An electron in a hexagonal nanocrystal with 19 facets

In nm, the crystal is cut out by z ≥ −3, x ≤ 2, x − z ≤ 4 and x + z ≤ 4, with their images under rotations by 60° about z. Bound the lowest eigenvalue λ of the continuum −∇² with hard walls, and the confinement energy 38.1λ/m meV for an effective mass of m = 0.04 electron masses.

Bounds are rounded outwards (lower ones down, upper ones up). Gaps, percentages and energies in meV come from the printed bounds.

facet | copies | corners | area | distance from (0, 0, 0) | copies×area/distance
z = −3 | 1 | (−1, −√3/3, −3), (0, −2√3/3, −3), (1, −√3/3, −3), (1, √3/3, −3), (0, 2√3/3, −3), (−1, √3/3, −3) | 2√3 | 3 | 2√3/3
x = 2 | 6 | (2, −2√3/3, −2), (2, 2√3/3, −2), (2, 2√3/3, 2), (2, −2√3/3, 2) | 16√3/3 | 2 | 16√3
x − z = 4 | 6 | (1, −√3/3, −3), (1, √3/3, −3), (2, 2√3/3, −2), (2, −2√3/3, −2) | √6 | 2√2 | 3√3
x + z = 4 | 6 | (2, −2√3/3, 2), (2, 2√3/3, 2), (0, 0, 4) | 4√6/3 | 2√2 | 4√3

The volume is 2√3 + 64√3/3 + 8√3 + 32√3/3 = 42√3, and a ball of that volume has a lower level (Faber–Krahn), so λ ≥ 1.471. A trial state that is constant on scaled copies of the surface gives λ ≤ π²Σ(area/distance)/(3×volume) ≈ π²×40.992/(3×72.746), at most 1.854.

The section at height z has the area S = 32√3 + 16√3 z + 2√3 z² for −3 ≤ z ≤ −2, 8√3 for −2 ≤ z ≤ 2 and 32√3 − 16√3 z + 2√3 z² for 2 ≤ z ≤ 4. By Faber–Krahn in the plane it costs at least V = (2.4048255…)²π/S, so the lowest level of −f″ + Vf is a lower bound. With each slab's least V, integrate −f″ + Vf = 1.56f downwards from f(4) = 0:

down to z | largest S | V ≥ | −f′/f
3.6 | 0.5543 | 32.7 | 5.71
3.2 | 2.217 | 8.19 | 2.84
2.8 | 4.988 | 3.64 | 1.77
2.4 | 8.868 | 2.04 | 1.16
2 | 13.86 | 1.31 | 0.719
1.6 | 13.86 | 1.31 | 0.478
1.2 | 13.86 | 1.31 | 0.316
0.8 | 13.86 | 1.31 | 0.190
0.4 | 13.86 | 1.31 | 0.082
0 | 13.86 | 1.31 | −0.018
−0.4 | 13.86 | 1.31 | −0.121
−0.8 | 13.86 | 1.31 | −0.233
−1.2 | 13.86 | 1.31 | −0.370
−1.6 | 13.86 | 1.31 | −0.554
−2 | 13.86 | 1.31 | −0.845
−2.4 | 13.86 | 1.31 | −1.44
−2.8 | 8.868 | 2.04 | −2.86
−3 | 4.988 | 3.64 | −5.53

With no node, λ ≥ 1.56. Among states even under x → −x and y → −y, Liu's Crouzeix–Raviart bound (10427 faces) puts the first two levels above 1.52 and 2.27. Given the second, Lehmann–Goerisch turns each Ritz upper bound into a lower one, here with polynomials on 44 tetrahedra:

degree | functions | lower | upper | gap/upper | time
2 | 48 | 1.50 | 1.72 | 13% | 10 ms
3 | 173 | 1.6490 | 1.6576 | 0.52% | 30 ms
4 | 424 | 1.6540 | 1.6560 | 0.12% | 50 ms
6 | 1480 | 1.65529 | 1.65558 | 0.018% | 0.2 s

With 1.65529 ≤ λ ≤ 1.65558, the energy is 1576.66 to 1576.94 meV, of which Faber–Krahn proves 89% and the slices 94%. The lowest level that is odd under x → −x lies in [3.686, 3.759], by the same method, so it is 1933 to 2004 meV higher.